Proving the ground-state spin of a linear bridge between formally e_g² and e_g³ ions as the hopping varies

The cluster has five orbitals and seven electrons, with model parameters in eV:
- ions A and B: orbitals z² and x²−y² at ε = −4; U = 4, J = 0.8
- ligand L: orbital z at ε = −3; U = 3
Each atom has Σ εᵢnᵢ + U Σ nᵢ↑nᵢ↓, plus Kanamori's (U − 5J/2)nᵢnⱼ − 2J Sᵢ·Sⱼ + J(c†ᵢ↑c†ᵢ↓cⱼ↓cⱼ↑ + h.c.) for each pair of its orbitals. The hopping −t Σσ (c†ᵢσ cⱼσ + h.c.) has t = 0.8 for A(z²)–L(z) and B(z²)–L(z).

Let H(λ) be this Hamiltonian with every hopping multiplied by λ. E(S) is the finite model's lowest energy with seven electrons and total spin S. Which spin is lowest at each point of 0.6 ≤ λ ≤ 1.6?

Lower bounds are rounded down, intervals where the spin is proved are rounded inwards, and those that contain a crossing outwards. Percentages come from the printed intervals.

Values on a grid prove nothing in between, but each E is a minimum of functions linear in λ, and so is concave. It therefore lies above the chord through any two lower bounds, between their points, and below the straight line ⟨H(λ)⟩ of any one trial state, whose slope is that state's hopping energy per unit λ. The lower bounds below come from verified Cholesky factorizations (the numbers of multiplets are 40 for S = 1/2 and 10 for S = 3/2; 0.07 s in all), and the lines from the lowest state at each point, rounded upwards.

λ | E(1/2) ≥ | line above E(1/2) | E(3/2) ≥ | line above E(3/2)
0.6 | −13.5560 | −13.2401 − 0.5261λ | −13.5787 | −13.2444 − 0.557λ
0.8 | −13.6796 | −13.1112 − 0.7102λ | −13.7031 | −13.158 − 0.6812λ
1 | −13.8400 | −12.9462 − 0.8937λ | −13.8493 | −13.0731 − 0.7761λ
1.08 | −13.9144 | −12.8716 − 0.9654λ | −13.9126 | −13.0408 − 0.8071λ
1.2 | −14.0366 | −12.7528 − 1.0697λ | −14.0120 | −12.9947 − 0.8477λ
1.6 | −14.5276 | −12.3312 − 1.3727λ | −14.3719 | −12.863 − 0.9429λ

The lines above E(1/2) from λ = 1.2 and 1.6 meet at λ ≈ 1.3914, at a height of −14.2412. The rival chord, under E(3/2), is at −14.1842 there and clears both ends too, so S = 1/2 on that whole interval. Between λ = 1 and 1.08, the chord under E(1/2) minus the line −13.0731 − 0.7761λ above E(3/2) goes from 0.0092 to −0.003112, which gives S = 3/2 from 1 up to 1.059. Between λ = 1.08 and 1, the chord under E(3/2) minus the line −12.8716 − 0.9654λ above E(1/2) goes from 0.001632 to −0.0123, which gives S = 1/2 from 1.08 down to 1.071. The points were chosen one at a time, each near the middle of a long stretch that was still open. Using every interval's chords and the lines from its two ends, they decide this much:

point added | proved | share of the range left open
0.6 and 1.6 | S = 3/2 on (0.6, 0.65); S = 1/2 on (1.34, 1.6) | 69%
1 | S = 3/2 on (0.6, 0.74) and (0.87, 1.02); S = 1/2 on (1.29, 1.6) | 40%
1.2 | S = 3/2 on (0.6, 0.74) and (0.87, 1.04); S = 1/2 on (1.11, 1.6) | 20%
0.8 | S = 3/2 on (0.6, 1.04); S = 1/2 on (1.11, 1.6) | 7.0%
1.08 | S = 3/2 on (0.6, 1.064); S = 1/2 on (1.071, 1.6) | 0.70%

The quartet and the doublet cross somewhere in 1.064 ≤ λ ≤ 1.071. At λ = 1.08 their lines' slopes are −0.8071 and −0.9654, so raising λ favours the doublet.